A moment bootstrap for the extended Hubbard model on the triangular lattice at n = 1

Spin-½ electrons move on an infinite two-dimensional lattice. The bond vectors, in the lattice basis, are (1,0), (0,1), (1,1). Each site has six bonds.

  H = Σ_bonds [−t T_ij + V q_i q_j] + Σ_sites (U/2) q_i²,

with T_ij = Σ_σ (c†_iσ c_jσ + h.c.) and q_i = n_i − 1. Here t = 1, V = 3 and U = 5. There is n = 1 electron per site, and e is the ground-state energy per site. Which families of operators raise the lower bound on e most?

Bounds on e are rounded outwards (lower ones down, upper ones up). Gaps and percentages come from the rounded bounds.

For any operators O_a, the matrix ⟨O_a† O_b⟩ is positive semidefinite. The expectation values (moments) of a ground state averaged over the symmetries of H obey this. So the least energy of all symmetric moments that do, and that have the given density, is a lower bound, which a sum of squares certifies. Sites are named by position, so 10 is the site at (1,0). The equation of motion
  [c↑(11), H] = −[c↑(00) + c↑(01) + c↑(10) + c↑(12) + c↑(21) + c↑(22)] + 5(n↓(11) − ½) c↑(11) + 3 [q(00) + q(01) + q(10) + q(12) + q(21) + q(22)] c↑(11)
suggests which O to try.

Positive density matrices on single bonds, kept throughout, give e ≥ −10.0737. At that optimum the amplitudes g = ⟨c†_i↑ c_j↑⟩ around a site have Σg² = 6 × 0.43965² ≈ 1.160, above Pauli's limit ⟨n↑⟩(1 − ⟨n↑⟩) = 0.500 × 0.500 ≈ 0.250. Operators are taken from windows: those of radius 0 to 2, counted in bonds, around the sites 00 01 hold 2, 10 and 24 sites. Taking as O every c_i and c†_i in the largest window gives −8.3696. That optimum has Σg² = 6 × 0.172² ≈ 0.178. The site is empty, spin up, spin down or doubly occupied with probabilities 0.4847, 0.0153, 0.0153 and 0.4847, for which Cauchy–Schwarz allows 0.0153(√0.4847 + √0.4847)² ≈ 0.030, so no state has these moments. Adding b_iσ = (2n_i,−σ − 1)c_iσ gives −7.1555. With windows of radius 0, 1 and 2 this bound is −10.0737, −7.2018 and −7.1555.

Upper bounds come from trial states. Uncorrelated sites, filled at random so as to minimize just the on-site terms, have energy 0. A Hartree–Fock state in a tripled cell (local spins up to 0.43, a net spin of 0.17 per site, densities that differ by up to 1.75 on equivalent sites) gives e ≤ −1.8319. Separate strips holding 5/6 of the bonds, in matrix-product states of bond dimension 50, give e ≤ −1.2610. A gap is the distance from a lower bound to −1.8319, relative to the energy 1.8319 gained over the uncorrelated sites.

Each round now tries every remaining family and keeps the best. One-site operators fill the window of radius 2, and the others that of radius 1, which has 19 bonds. Here a pair i, j is a bond; a triple i, j, k is any three connected sites; l is two bonds from i; S is the spin. Adjoints and all spin components are included. The 4-site ρ is the density matrix of the sites 00 01 10 11. A ground state also has ⟨[H, O]⟩ = 0, which is tried for number-conserving O of low degree whose equation needs no new moments. Each entry is the rise of the rounded lower bound, in percent of the distance 5.3236 from −7.1555 to the upper bound, and 0 stands for anything under 0.05.
family | new moments at first | round 1 | round 2 | round 3 | round 4 | round 5 | round 6
{n_i, n_i², S_i, c†_i c_j} | 139 | 80.8 | 4.4 | 1.4 | 0.3 | 0.3 | 0.4
{c_i c_i, c_i c_j} | 55 | 12.3 | 0 | 0 | 0 | 0 | 0
q_i c_j | 105 | 82.3 | 4.4 | kept | kept | kept | kept
S_i c_j | 142 | 1.1 | 0.2 | 0.9 | 0.4 | kept | kept
c†_i c_j c_j | 106 | 0.6 | 0.1 | 0.3 | 0.2 | 0.4 | kept
S_i S_j | 40 | 0 | 0 | 0 | 0 | 0 | 0
S_i b_j | 142 | 1.1 | 0 | 0.3 | 0.3 | 0.3 | 0.2
c_i c_j c_k | 443 | 56.8 | 0.2 | 0 | 0 | 0.2 | 0.1
c_i c_l | 49 | 0 | 0 | 0 | 0 | 0 | 0
q_i c_l | 157 | 43.2 | 1.0 | 2.1 | kept | kept | kept
S_i c_l | 210 | 0.1 | 0 | 0.1 | 0.2 | 0.3 | 0.3
4-site ρ | 261 | 83.0 | kept | kept | kept | kept | kept
⟨[H, O]⟩ = 0 | 0 | no equations | no equations | no equations | no equations | no equations | 0.1
Once q_i c_j is in, the gain from q_i c_l grows from 1.0% to 2.1%. Once q_i c_j is in, the gain from S_i c_j grows from 0.2% to 0.9%. Most of what q_i c_j offered in round 1 is also supplied by 4-site ρ. Most of what {n_i, n_i², S_i, c†_i c_j} offered in round 1 is also supplied by 4-site ρ.

In the ladder each row adds to those above it. The last columns are some uncertified means at one optimum. Sums and limits use their unrounded values.
added | moments | largest matrix | seconds for this solve alone | lower bound | gap | q_i² | T_ij | q_i q_j | S_i·S_j | Σg² | its Cauchy–Schwarz limit
bonds only | 10 | 4 | <0.1 | −10.0737 | 450% | 0.738 | 1.759 | −0.738 | −0.196 | 1.160 | 0.193
c_i | 20 | 24 | <0.1 | −8.3696 | 357% | 0.969 | 0.690 | −0.969 | −0.023 | 0.178 | 0.030
b_i | 40 | 48 | <0.1 | −7.1555 | 291% | 0.922 | 0.388 | −0.922 | −0.028 | 0.056 | 0.072
4-site ρ | 301 | 48 | 0.3 | −2.7382 | 49% | 0.586 | 0.669 | −0.244 | −0.041 | 0.168 | 0.243
q_i c_j | 391 | 86 | 0.5 | −2.5042 | 37% | 0.671 | 0.539 | −0.285 | −0.019 | 0.109 | 0.221
q_i c_l | 585 | 124 | 1 | −2.3948 | 31% | 0.682 | 0.485 | −0.294 | −0.014 | 0.088 | 0.217
S_i c_j | 843 | 162 | 4 | −2.3734 | 30% | 0.683 | 0.489 | −0.290 | −0.016 | 0.090 | 0.216
c†_i c_j c_j | 1123 | 200 | 5 | −2.3547 | 29% | 0.686 | 0.496 | −0.287 | −0.018 | 0.092 | 0.215
{n_i, n_i², S_i, c†_i c_j} | 1229 | 200 | 7 | −2.3352 | 27% | 0.697 | 0.492 | −0.289 | −0.018 | 0.091 | 0.211
A spin with six neighbours has Σ_j S_i·S_j ≥ −2. In the row 'b_i', a site holds a spin with probability 0.078, which allows −0.156, yet the sum is −0.169. The later rows respect this to 0.01.

From the bound −2.3352 after round 6, leaving out c_i costs 0.1679; 4-site ρ costs 0.1402; q_i c_j costs 0.1031; q_i c_l costs 0.0419; S_i c_j costs 0.0361; b_i costs 0.0344; c†_i c_j c_j costs 0.0238; {n_i, n_i², S_i, c†_i c_j} costs 0.0195.

The gap 0.5033 of the best bound splits among the terms of H by the difference of their uncertified means:
term | coefficient per site | mean in the bound | in the best trial state | part of the gap
q_i² | 2.5 | 0.69723 | 0.62932 | −0.170
T_ij | −3 | 0.49193 | 0.31041 | 0.545
q_i q_j | 9 | −0.28916 | −0.27489 | 0.128

Result: −2.3352 ≤ e ≤ −1.8319, a gap of 27%.